Temple and Lehmann bounds for a Coulomb, logarithmic and linear potential for charmonium in the d wave

In the continuum in three dimensions, H = −0.625∇² + V(r), in GeV and GeV⁻¹, for two quarks of mass 1.6, with V(r) = −0.25/r + 0.2 ln r + 0.1r. Bound the lowest level E with ℓ = 2, using N-term polynomials in r times r³ e^(−0.8r) or in r² times r³ e^(−0.08r²) as reduced radial functions. Errors are relative to the kinetic energy.

Bounds are rounded outwards (lower ones down, upper ones up), and Temple's parameter ρ is rounded down. Errors and the gap come from the printed numbers.

Temple's bound, E ≥ ⟨H⟩ − σ²/(ρ − ⟨H⟩) with σ² = ⟨H²⟩ − ⟨H⟩², follows from (H − E)(H − ρ) ≥ 0. It needs a ρ above ⟨H⟩ and no higher than the rest of this sector's spectrum. Interval arithmetic shows V + 3.75/r² ≥ 1.88767 + 0.0401301/sinh²(0.12r) − 1.51875 sech²(0.12r). That Pöschl–Teller potential, a constant plus 0.625[α²s(s − 1)/sinh²(αr) − α²b(b + 1) sech²(αr)] with α = 0.12, s = 2.67 and b = 12.5, adds 0.625[−α²(b − s − 2n)²] to that constant for n nodes. It therefore has its second level at 1.88767 + 0.625[−(0.12·7.83)²] ≈ 1.3359, so take ρ = 1.33. For reference, node counting gives 1.03095483 < E < 1.03095484, with a kinetic energy near 0.355. The tables give the N-term Ritz upper bound, that state's variance and Temple bound, and Lehmann's lower bound. Brackets give errors from the middle of the node count's interval.

For u = r³ e^(−0.8r), Hu/u = 2.75/r − 0.4 + 0.1r + 0.2 ln r. ⟨1/r⟩ = 4/15 ≈ 0.2666666667, ⟨r⟩ = 35/8 = 4.375 and ⟨ln r⟩ ≈ 1.402780706, so ⟨H⟩ ≈ 1.05138947. The square is 7.5625/r² − 2.2/r + 0.71 − 0.08r + 0.01r² + 0.04 ln²(r) + 1.1 ln(r)/r − 0.16 ln r + 0.04r ln r, so ⟨H²⟩ ≈ 0.6453333 − 0.5866667 + 0.7100000 − 0.3500000 + 0.2187500 + 0.0848536 + 0.3625935 − 0.2244449 + 0.2704866 ≈ 1.1309054 and σ² ≈ 0.0254856. Temple subtracts 0.0254856/0.278611 ≈ 0.09147.
With u normalized and ru added, the matrices of 1, H and H² are S ≈ [[1, 4.375], [4.375, 21.875]], H ≈ [[1.05139, 4.53993], [4.53993, 23.52]] and G ≈ [[1.13091, 4.71685], [4.71685, 25.6155]]. From the unrounded entries, Ritz's equation is λ² − 2.48492λ + 1.50589 ≈ 0. Lehmann's bound, the best Temple bound in the span, is the root below ρ of det(G − ρH − λ(H − ρS)), here λ² − 3.75976λ + 2.79411 ≈ 0.
N | Ritz | its σ² | its Temple bound | Lehmann
1 | 1.0514 (5.8%) | 0.0255 | 0.959 (20%) | 0.959 (20%)
2 | 1.048 (4.8%) | 0.0159 | 0.991 (11%) | 1.019 (3.4%)
3 | 1.03234 (0.39%) | 0.00136 | 1.0277 (0.92%) | 1.0289 (0.58%)
4 | 1.03165 (0.20%) | 0.00192 | 1.0252 (1.6%) | 1.0291 (0.52%)
6 | 1.030974 (0.0054%) | 0.0000385 | 1.03084 (0.032%) | 1.030877 (0.022%)
8 | 1.0309598 (0.0014%) | 0.00001757 | 1.030901 (0.015%) | 1.030929 (0.0073%)
At N = 8 (0.1 s), the Ritz state's innermost 1% of probability carries 60% of σ², and its outermost 1% carries 23%. The node count's ρ = 1.345 would take Lehmann's bound to 1.0309489 (0.0017%).

For u = r³ e^(−0.08r²), Hu/u = −0.25/r + 0.7 + 0.1r − 0.016r² + 0.2 ln r. ⟨1/r⟩ = 32/(75√π) ≈ 0.240720889, ⟨r⟩ = 8/√π ≈ 4.51351667, ⟨r²⟩ = 175/8 = 21.875 and ⟨ln r⟩ ≈ 1.46786905, so ⟨H⟩ ≈ 1.034745255. The square is 0.0625/r² − 0.35/r + 0.44 + 0.148r − 0.0124r² − 0.0032r³ + 0.000256r⁴ + 0.04 ln²(r) − 0.1 ln(r)/r + 0.28 ln r + 0.04r ln r − 0.0064r² ln r, so ⟨H²⟩ ≈ 0.00400000 − 0.08425231 + 0.44000000 + 0.66800047 − 0.27125000 − 0.36108133 + 0.15750000 + 0.08948916 − 0.03316371 + 0.41100333 + 0.27881790 − 0.22550167 ≈ 1.07356184 and σ² ≈ 0.00286410. Temple subtracts 0.00286410/0.295255 ≈ 0.009700.
Adding r²u gives S ≈ [[1, 21.875], [21.875, 615.234]], H ≈ [[1.03475, 22.6711], [22.6711, 683.248]] and G ≈ [[1.07356, 23.5717], [23.5717, 773.16]]. From the unrounded entries, Ritz's equation is λ² − 2.399079λ + 1.411728 ≈ 0. Lehmann's is λ² − 2.629009λ + 1.644141 ≈ 0.
N | Ritz | its σ² | its Temple bound | Lehmann
1 | 1.0348 (1.1%) | 0.002864 | 1.0250 (1.7%) | 1.0250 (1.7%)
2 | 1.03472 (1.1%) | 0.00285 | 1.0250 (1.7%) | 1.0250 (1.7%)
3 | 1.03146 (0.14%) | 0.000736 | 1.0289 (0.58%) | 1.0296 (0.38%)
4 | 1.03127 (0.089%) | 0.000523 | 1.0295 (0.41%) | 1.0296 (0.38%)
6 | 1.031019 (0.018%) | 0.000172 | 1.03044 (0.15%) | 1.03049 (0.13%)
8 | 1.030976 (0.0060%) | 0.0000760 | 1.03072 (0.066%) | 1.03073 (0.063%)
At N = 8 (0.7 s), the Ritz state's innermost 1% of probability carries 61% of σ², and its outermost 1% carries 7%.

With ρ = 1.33, the tables give at best 1.030929 ≤ E ≤ 1.0309598, a gap of 0.0087%.